An exciton in a dielectric quantum well

Both carriers lie in the midplane of a slab of width L = 4, with 4 times its surroundings' permittivity, so v = 1/r + 2Σ 0.6ⁿ/√(r² + 16n²) over n ≥ 1. In excitonic units the relative motion in the continuum plane has H = −½∇² + V, with V = −v. Enclose E, the lowest level with angular momentum m = 0.

Bounds are rounded outwards (lower ones down, upper ones up), and coefficients so as to lower each tangent and raise the parabola. Gaps and percentages come from the printed numbers.

Near 0, v ≈ 1/r + 0.4581, and far out v ≈ 4/r − 240/r³. Since V ≥ −4/r, the Coulomb level with no nodes, n = 1/2, gives E ≥ −4²/(2·0.5²) = −32. V is convex in 1/r, so it lies above its tangent at r = 0.25, −0.457 − 1.001/r. Hence E ≥ −0.457 − 1.001²/(2·0.5²) ≥ −2.462. V is concave in r², so it lies below the parabola −1.957 + 0.5095r² that touches at r = 1. Its frequency is ω = √1.019, so E ≤ −1.957 + ω ≤ −0.947.

The positive function ψ = (r + 28)^(3.92) exp(−2.14r) has
  Hψ/ψ = V − 2.2898 + 1/r + 8.4588/(r + 28) − 5.7232/(r + 28)².
Interval arithmetic shows that this exceeds −2.47 everywhere, so by Barta's theorem E does too.
Some values, each from the unrounded v:
r | r·v | V | tangent | parabola | Hψ/ψ
0.01 | 1.00 | −100 | −101 | −1.96 | −2.45
0.05 | 1.02 | −20.5 | −20.5 | −1.96 | −2.45
0.1 | 1.05 | −10.5 | −10.5 | −1.95 | −2.45
0.2 | 1.09 | −5.46 | −5.46 | −1.94 | −2.45
0.4 | 1.18 | −2.96 | −2.96 | −1.88 | −2.46
0.5 | 1.23 | −2.46 | −2.46 | −1.83 | −2.46
0.7 | 1.32 | −1.88 | −1.89 | −1.71 | −2.46
1 | 1.45 | −1.45 | −1.46 | −1.45 | −2.45
2 | 1.85 | −0.923 | −0.958 | 0.0810 | −2.44

Temple's E ≥ ⟨H⟩ − variance/(ρ − ⟨H⟩) needs a floor ρ under all but one level of m = 0. The tangent at r = 2, with n = 3/2, gives −0.363 − 1.121²/(2·1.5²) ≥ −0.643. That is used as ρ. The trial φ = (1 + 0.1r)exp(−2.1r) has Hφ = (−1.99 − 0.2205r)exp(−2.1r) + (V + 1/r)φ, so ⟨H⟩ ≈ 2.0093 − 4.4638 = −2.4545, the first term being kinetic, with variance 6.93e-6. Subtracting 6.93e-6/1.81 gives E ≥ −2.455.

Lehmann's and Ritz's bounds from (1 + (α − 2)r)exp(−αr), with a geometric sequence of α chosen afresh in each row. The moments (uncertified) are Ritz's, and the variance is that of the mixture with the highest Temple bound. Gaps are relative to the binding at the best upper bound.
functions | first α | ratio | ⟨r⟩ | ⟨v⟩ | variance | lower | upper | gap/binding | seconds, given the α
1 | 2.1 | – | 0.498 | 4.46 | 6.9e-6 | −2.4545037 | −2.4544997 | 1.6e-6 | 0.2
2 | 1.7 | 1.2 | 0.499 | 4.46 | 1.6e-6 | −2.45450119 | −2.45450080 | 1.6e-7 | 0.03

So −2.45450119 ≤ E ≤ −2.45450080. Half of the variance comes from r < 0.26 with one function, and from r < 1.6 with 2. Relative to the binding energy, the earlier lower bounds fall short of the best upper one by 1200% (Coulomb), 0.31% (tangent) and 0.63% (Barta).

Varying L:
L | tangent | parabola | lower | upper
1.4 | −3.299 | −1.654 | −3.2438 | −3.2437
2.8 | −2.654 | −1.127 | −2.6444 | −2.6443
4 | −2.462 | −0.947 | −2.4546 | −2.4545
5.6 | −2.332 | −0.823 | −2.3259 | −2.3258
11.2 | −2.169 | −0.662 | −2.1635 | −2.1634